Free energy of the Ising antiferromagnet on the triakis triangular lattice with two types of bond

The infinite triakis triangular lattice has sites A, B and C in each cell (x,y). With a bare letter meaning cell 0, the bonds of type 1 are the translates of A–B, A–B(−1,0), A–B(0,−1), B–C, B–C(−1,0) and B–C(0,−1); those of type 2 are the translates of B–B(1,0), B–B(0,1) and B–B(1,−1). Each site has a spin + or −, and δᵢⱼ is 1 for equal spins and 0 otherwise. The Boltzmann weight has a factor (4/5)^δᵢⱼ for each bond of type 1 and (2/3)^δᵢⱼ for each bond of type 2. Up to a shift of the energy's zero, that is H = −ΣJσᵢσⱼ with βJ₁ = −0.112 and βJ₂ = −0.203. Z sums these weights on a box of N sites with free boundaries. Bound p = lim (ln Z)/N, which is −βf per site.

Bounds are rounded outwards (lower ones down, upper ones up). Gaps and percentages come from the printed numbers.

The best product state found is uniform. By Gibbs–Bogoliubov, p is at least any state's entropy plus its mean log weight, here ln 2 + ln(4/5) + (1/2) ln(2/3), so p ≥ 0.2672.

Order the sites by y, then x, then letter, and write the weight as a product of one factor W per site, which depends on that site and on a few earlier ones, its shield. Summing over the last site turns its W into a number R(shield), and so on backwards, so each site multiplies Z by between min R and max R. Moving a positive factor from some sites in one W to their translates in another leaves p unchanged, and can make R more even. Each site is numbered 0, and its shield 1, 2, … is the first k of its list, but always includes those before the semicolon, with which it interacts.
A: B(−1,0), B(0,−1); B(1,−1), C(−1,0), C(0,−1), B(2,−1), C(1,−1), B(3,−1), B(−2,0), C(2,−1), B(4,−1)
B: A, C(−1,0), B(−1,0), B(1,−1), C(0,−1), B(0,−1); B(2,−1), C(1,−1), B(3,−1), B(−2,0), C(2,−1)
C: B; B(2,−1), B(1,−1), C(1,−1), B(3,−1), B(−1,0), C(2,−1), B(4,−1), C(−1,0), B(−2,0), B(5,−1)
Shield states are listed up to reversing all spins.

With nothing moved, only the sites that interact with site 0 matter.
A: W = (4/5)^(δ₀₁ + δ₀₂), so R(++) = 16/25 + 1 = 41/25, R(+−) = 2×4/5 = 8/5.
B: W = (4/5)^(δ₀₁ + δ₀₂ + δ₀₅) · (2/3)^(δ₀₃ + δ₀₄ + δ₀₆). The 32 sums run from R(+++−−−) = 0.42667 + 0.35556 ≈ 0.7822 to R(++++++) = 0.152 + 1 = 1.152.
C: W = (4/5)^δ₀₁, and R = 4/5 + 1 = 9/5 always.
Hence, rounding outwards, 8/5 × 0.7822 × 9/5 ≤ e^(3p) ≤ 41/25 × 1.152 × 9/5, and 0.270 ≤ p ≤ 0.408.

At k = 1, move factors from 1,2 of A to 0,4 of B; 1,6 of B to 0,2 of A; 3,6 of B to 0,4 of B; 4,5 of B to 0,2 of B and 4,6 of B to 0,3 of B.
A: W = (4/5)^(δ₀₁ + δ₀₂) · (42/43)^δ₁₂ · (29/28)^δ₀₂, so R(++) = 0.647 + 0.977 = 1.624, R(+−) = 0.800 + 0.829 = 1.629.
B: W = (4/5)^(δ₀₁ + δ₀₂ + δ₀₅) · (2/3)^(δ₀₃ + δ₀₄ + δ₀₆) · (43/42)^δ₀₄ · (28/29)^δ₁₆ · (14/13)^(δ₀₄ − δ₃₆) · (16/15)^(δ₀₂ − δ₄₅) · (10/9)^(δ₀₃ − δ₄₆). The 32 sums run from R(+−+−−+) = 0.33206 + 0.42176 ≈ 0.7538 to R(++++++) = 0.14996 + 0.75647 ≈ 0.9064.
C: W = (4/5)^δ₀₁, and R = 4/5 + 1 = 9/5 always.
Hence, rounding outwards, 1.624 × 0.7538 × 9/5 ≤ e^(3p) ≤ 1.629 × 0.9065 × 9/5, and 0.263 ≤ p ≤ 0.326.

Next, arbitrary moved factors are optimized for each side separately, the lower one by a local search. The upper bound is then the Markov entropy decomposition, which replaces the entropy per site by that of a site given its shield. Gaps are relative to Δ = p − 0.2673, the gain over uniformly random states, which is 0.0251 at the midpoint of the best bounds.
k | shield states | p ≥ | p ≤ | gap/Δ | time
1 | 35 | 0.275 | 0.308 | 131% | 0.08 s
2 | 36 | 0.275 | 0.308 | 131% | 0.08 s
3 | 40 | 0.280 | 0.308 | 112% | 0.09 s
4 | 48 | 0.281 | 0.304 | 92% | 0.08 s
5 | 64 | 0.284 | 0.300 | 64% | 0.08 s
7 | 192 | 0.286 | 0.298 | 48% | 0.2 s
9 | 768 | 0.2905 | 0.2943 | 15% | 0.6 s
11 | 3,072 | 0.2915 | 0.2933 | 7.2% | 12 s

Adding C(0,−1) for A and B(3,−1) for C at k = 5 divides the gap by 1.4, while adding B(2,−1) for C at k = 2 doesn't change it to the digits shown. The Bethe approximation, 0.3001, lies 27% of Δ above the best upper bound. At k = 7, the upper bound is 0.408 with nothing moved, no better with one-site factors, 0.299 with pairs, no better with triples and 0.298 with four-site factors, as with all factors.

The local distribution that attains the k = 11 upper bound has, uncertified, ⟨δᵢⱼ⟩ = 0.459 on type 1 and ⟨δᵢⱼ⟩ = 0.431 on type 2, against 0.500 and 0.500 in the product state. With the weight (2/3)^(δᵢⱼ) changed to w^(δᵢⱼ), the bounds on p are these.
w | product state ≥ | k = 7 ≥ | k = 7 ≤
1/3 | −0.042 | −0.008 | 0.032
1/2 | 0.123 | 0.160 | 0.183
3/5 | 0.214 | 0.239 | 0.255
2/3 | 0.267 | 0.286 | 0.298
3/4 | 0.326 | 0.3409 | 0.3481
4/5 | 0.358 | 0.3714 | 0.3768
7/8 | 0.403 | 0.4150 | 0.4178